Sturmian bounds for H₇⁶⁺ as a piece of the simple cubic lattice

Nuclei 1–7, each of charge 1, are fixed at (0,0,0), (0,1,0), (1,0,0), (1,0,1), (1,1,1), (2,1,0) and (2,1,1), in units of 1.5. An electron in ℝ³, at distances r₁, …, r₇ from them, has H = −½Δ − 1/r₁ − … − 1/r₇ in atomic units. We enclose its ground energy E.

Bounds are rounded outwards (lower ones down, upper ones up), and the ratios Mv/v up for E's lower bound and down for its upper one. Gaps and percentages of −E come from the printed bounds.

The point group C₂ makes the sites within {1,7}, {2,6} and {3,5} equivalent. The table gives the distances Rᵢⱼ, the potential of the other charges Zⱼ, and ⟨H⟩ (rounded up) in each nucleus's own 1s orbital. Distances, overlaps and matrices are shown rounded, but used unrounded.
site | to 1 | to 2 | to 3 | to 4 | to 5 | to 6 | to 7 | Σ Zⱼ/Rᵢⱼ | 1s energy
1 | 0 | 1.5 | 1.5 | 2.12 | 2.60 | 3.35 | 3.67 | 2.76 | −3.06
2 | 1.5 | 0 | 2.12 | 2.60 | 2.12 | 3 | 3.35 | 2.63 | −2.98
3 | 1.5 | 2.12 | 0 | 1.5 | 2.12 | 2.12 | 2.60 | 3.13 | −3.39
4 | 2.12 | 2.60 | 1.5 | 0 | 1.5 | 2.60 | 2.12 | 3.05 | −3.32
Site 3 gives E ≤ −3.39, and merging all 7 units of charge gives E ≥ −24.5.

In the inner product of −½Δ + k²/2, k/rᵢ = Σₙ Pᵢₙ/n, where Pᵢₙ projects on the n² Sturmians of shell n about site i (hydrogen orbitals, all with exponent k). So H ≥ −k²/2 exactly when K = Σ ZᵢPᵢₙ/n is at most k (Birman–Schwinger). Past shell N, replacing 1/n by 1/(N+1) raises K and gives a lower bound on E, while replacing it by 0 gives an upper bound. As Σₙ Pᵢₙ = 1, either leaves a finite matrix.

For N = 1, K ≤ 3.5 + ½Σ ZᵢPᵢ₁, and that sum's nonzero eigenvalues are those of Mᵢⱼ = S(Rᵢⱼ)Zⱼ, with the overlap S(R) = (1+kR)e^(−kR). For a positive v, the top one lies between the least and greatest (Mv)ᵢ/vᵢ (Collatz–Wielandt). At k = 4.1, S(1.5) = 0.015, S(2.12) = 0.0016 and the rest are under 0.0005. Here are M, with its columns summed over equivalent sites, and a v:
M | 1,7 | 2,6 | 3,5 | 4 | v | Mv/v
1 | 1.000 | 0.015 | 0.016 | 0.002 | 1 | 1.033
2 | 0.015 | 1.000 | 0.003 | <0.001 | 1 | 1.019
3 | 0.016 | 0.003 | 1.002 | 0.015 | 1 | 1.036
4 | 0.003 | 0.001 | 0.031 | 1 | 1 | 1.035
So K ≤ 3.5 + 1.036/2 ≤ 4.1, and E ≥ −8.405.
For the upper bound, K ≥ Σ ZᵢPᵢ₁. At k = 1.75, S(1.5) = 0.263, S(2.12) = 0.115, S(2.60) = 0.059, S(3) = 0.033, S(3.35) = 0.019 and S(3.67) = 0.012. Here are M, with its columns summed over equivalent sites, and a v:
M | 1,7 | 2,6 | 3,5 | 4 | v | Mv/v
1 | 1.012 | 0.282 | 0.321 | 0.115 | 4 | 1.769
2 | 0.282 | 1.033 | 0.230 | 0.059 | 3 | 1.890
3 | 0.321 | 0.230 | 1.115 | 0.263 | 5 | 1.772
4 | 0.230 | 0.118 | 0.525 | 1 | 5 | 1.779
So K reaches 1.769 ≥ 1.75, and E ≤ −1.53125.

More shells, with k tuned, give these bounds in interval arithmetic. Only functions invariant under C₂ are needed, as the ground state is positive.
N | functions | tail 7/(N+1) | lower | upper | gap/(−E) | time
1 | 4 | 7/2 | −8.08 | −1.56 | 164% | 60 ms
2 | 18 | 7/3 | −4.89 | −2.49 | 60% | 50 ms
3 | 50 | 7/4 | −4.17 | −3.27 | 23% | 40 ms
4 | 106 | 7/5 | −4.03 | −3.73 | 7.6% | 60 ms
6 | 320 | 1 | −3.985 | −3.947 | 0.96% | 0.2 s
8 | 716 | 7/9 | −3.978 | −3.962 | 0.40% | 1.0 s
11 | 1774 | 7/12 | −3.9741 | −3.9681 | 0.15% | 6.1 s
From N = 6 to 11 the gap falls like N^−3.0. The upper bound passes site 3's −3.39 by N = 4. An uncertified Ritz calculation in 337 Gaussians gives −3.9719.

A cut only misprices the weight beyond it. Here, uncertified, are the N = 11 trial state's weights ⟨Pᵢₙ⟩ in percent, the Gaussians' ⟨1/rᵢ⟩ = −∂E/∂Zᵢ, and the same derivative of the N = 2 lower bound.
site | n=1 | 2 | 3 | 4 | 5 | 6 | n>6 | ⟨1/rᵢ⟩ | at N=2
1 | 5.8 | 16.3 | 28.6 | 27.4 | 14.1 | 4.5 | 3.3 | 0.577 | 1.12
2 | 3.7 | 12.5 | 27.8 | 32.9 | 17.3 | 3.0 | 2.8 | 0.533 | 0.985
3 | 19.6 | 32.2 | 29.7 | 13.6 | 2.9 | 0.8 | 1.2 | 0.840 | 1.30
4 | 19.0 | 34.4 | 32.1 | 11.4 | 1.4 | 0.7 | 1.0 | 0.847 | 1.33
So ⟨−½Δ⟩ ≈ −3.972 + 2×0.577 + 2×0.533 + 2×0.840 + 0.847 ≈ 0.78. Cutting only some sites from 8 shells to 2 drops the lower bound from −3.978 to −4.232 for {2,6} (6.4% of −E), −4.193 for {1,7} (5.4%), −4.059 for {3,5} (2.0%) and −4.009 for {4} (0.78%).

Changing the charge of {3,5}, at N = 8:
charge | E
0.25 | [−2.837, −2.822]
0.5 | [−3.192, −3.178]
0.75 | [−3.571, −3.557]
1 | [−3.978, −3.962]
1.25 | [−4.416, −4.393]
1.5 | [−4.889, −4.853]
E is concave in it, with slope −2⟨1/r₃⟩. So the chords from 1 to 0.75 and 1.25 prove 0.78 ≤ ⟨1/r₃⟩ ≤ 0.908.